One electron on the bare nuclei of C₃H₉NS (SMILES CNCCS)

The 14 nuclei of C₃H₉NS are fixed by this idealized Z-matrix, in bohr and degrees:
C1
N2 C1 2.75
C3 N2 2.8 C1 111
C4 C3 2.9 N2 113 C1 −175
S5 C4 3.45 C3 113 N2 −60
H6 C1 2.05 N2 112 C3 −60
H7 C1 2.05 N2 111 C3 60
H8 C1 2.05 N2 109 C3 180
H9 N2 1.95 C1 109 H6 60
H10 C3 2.05 N2 109 C1 −60
H11 C3 2.05 N2 110 C1 60
H12 C4 2.05 C3 111 N2 60
H13 C4 2.05 C3 109 N2 180
H14 S5 2.55 C4 96 C3 75
One nonrelativistic electron in ℝ³ has H = −½Δ − Σ Zᵢ/rᵢ in atomic units. We enclose the deepest levels of this ion, C₃H₉NS⁴⁹⁺.

Bounds are rounded outwards (lower ones down, upper ones up). Percentages come from the printed numbers.

Near a nucleus Z, the other 13 attract by Φ + U₁ + U₂ + …, where the multipole Uₗ has the angular mean square (Mₗrˡ)²/(2l+1), so M₁ is the field. Its 1s level should be near e = −Z²/2 − Φ. Distances are shown rounded, but all sums use them unrounded.
S5: Φ = 6/8.66 + 7/6.09 + 6/5.30 + 6/3.45 + 1/9.06 + 1/9.85 + 1/9.72 + 1/5.33 + 1/7.01 + 1/5.78 + 1/4.49 + 1/4.52 + 1/2.55 ≈ 6.367, so e ≈ −134.367. The fields, 0.50 from C4, 0.21 from C3, 0.19 from N2, 0.15 from H14 and 9 more, combine to M₁ = 1.10; M₂ = 0.181 and M₃ = 0.053.

Cutting space into disjoint balls and their exterior, with Neumann conditions, lowers every level. For a nucleus alone in a ball of radius d, the slopes of hydrogen's regular s and p solutions at Zd give floors, in units of Z²: S (d = 1) has its first two levels above −0.501×256 and −0.126×256; N (d = 0.7) has no level under −0.508×49; C (d = 0.7) has no level under −0.522×36; H (d = 0.6) has no level under −2.557. In S5's ball the others attract by at most Σ Z/(distance − 1) ≈ 6/7.66 + 7/5.09 + 6/4.30 + 6/2.45 + 1/8.06 + 1/8.85 + 1/8.72 + 1/4.33 + 1/6.01 + 1/4.78 + 1/3.49 + 1/3.52 + 1/1.55, which rounds up to 8.2. The exterior's potential is harmonic, so it is lowest on some ball's surface. For each ball, here are that attraction, the floors under its first two levels, and the floor under the potential on its surface.
ball | others | first | second | surface
C1 | 11.4 | −30.2 | – | −20.0
N2 | 13.2 | −38.1 | – | −23.2
C3 | 14.4 | −33.2 | – | −23.0
C4 | 14.2 | −33.0 | – | −22.8
S5 | 8.2 | −136.5 | −40.5 | −24.2
H9 (the worst H) | 15.4 | −18.0 | – | −17.1
So at most one level lies under ρ = −40.5, set by S5's second level, and the ground energy is at least −136.5, against −1250 for the united atom. The balls tried give no ρ a full hartree above the 1s levels of C and N, so those aren't enclosed.

With that count, Temple's lower bound lies about σ²/(−40.5 − e) under the energy of a trial function with variance σ². A plain 1s has σ² ≈ M₁²/Z² + 9M₂²/2Z⁴ + 45M₃²/Z⁶. The factor 1 + Σ Uₗ(1/(lZ²) + r/((l+1)Z)), over l ≤ L, cancels those multipoles and gains about 9M₁²/4Z⁴ + 15M₂²/2Z⁶ + 525M₃²/8Z⁸.
S5: σ² ≈ 1.10²/256 + 0.181²/14564 + 0.053²/372827 ≈ 0.0047, and with every remainder bounded it is at most 0.0048, costing 0.0048/93.9 = 5.1×10⁻⁵. Polarizing gains 4.2×10⁻⁵ + 1.5×10⁻⁸ + 4.3×10⁻¹¹, and leaves σ² ≤ 2.5×10⁻⁶, 2.1×10⁻⁸, 1.3×10⁻⁸ for L = 1, 2, 3.

Temple's and Ritz's bounds take 0.1 s of interval arithmetic. The table has the level's enclosure without polarization, its widths before rounding as L grows, and the best enclosure.
level | near | L=0 | widths at L=1, 2, 3 | best | width/Φ
1 | S5 | [−134.366827, −134.366775] | 3×10⁻⁸, 2×10⁻¹⁰, 1×10⁻¹⁰ | [−134.366817460, −134.366817459] | 2×10⁻⁸%

To more digits S5's e is in [−134.3667757, −134.3667756], so level 1 lies between 4.17×10⁻⁵ and 4.19×10⁻⁵ below it. The balls' −136.5 was 1.6% too low.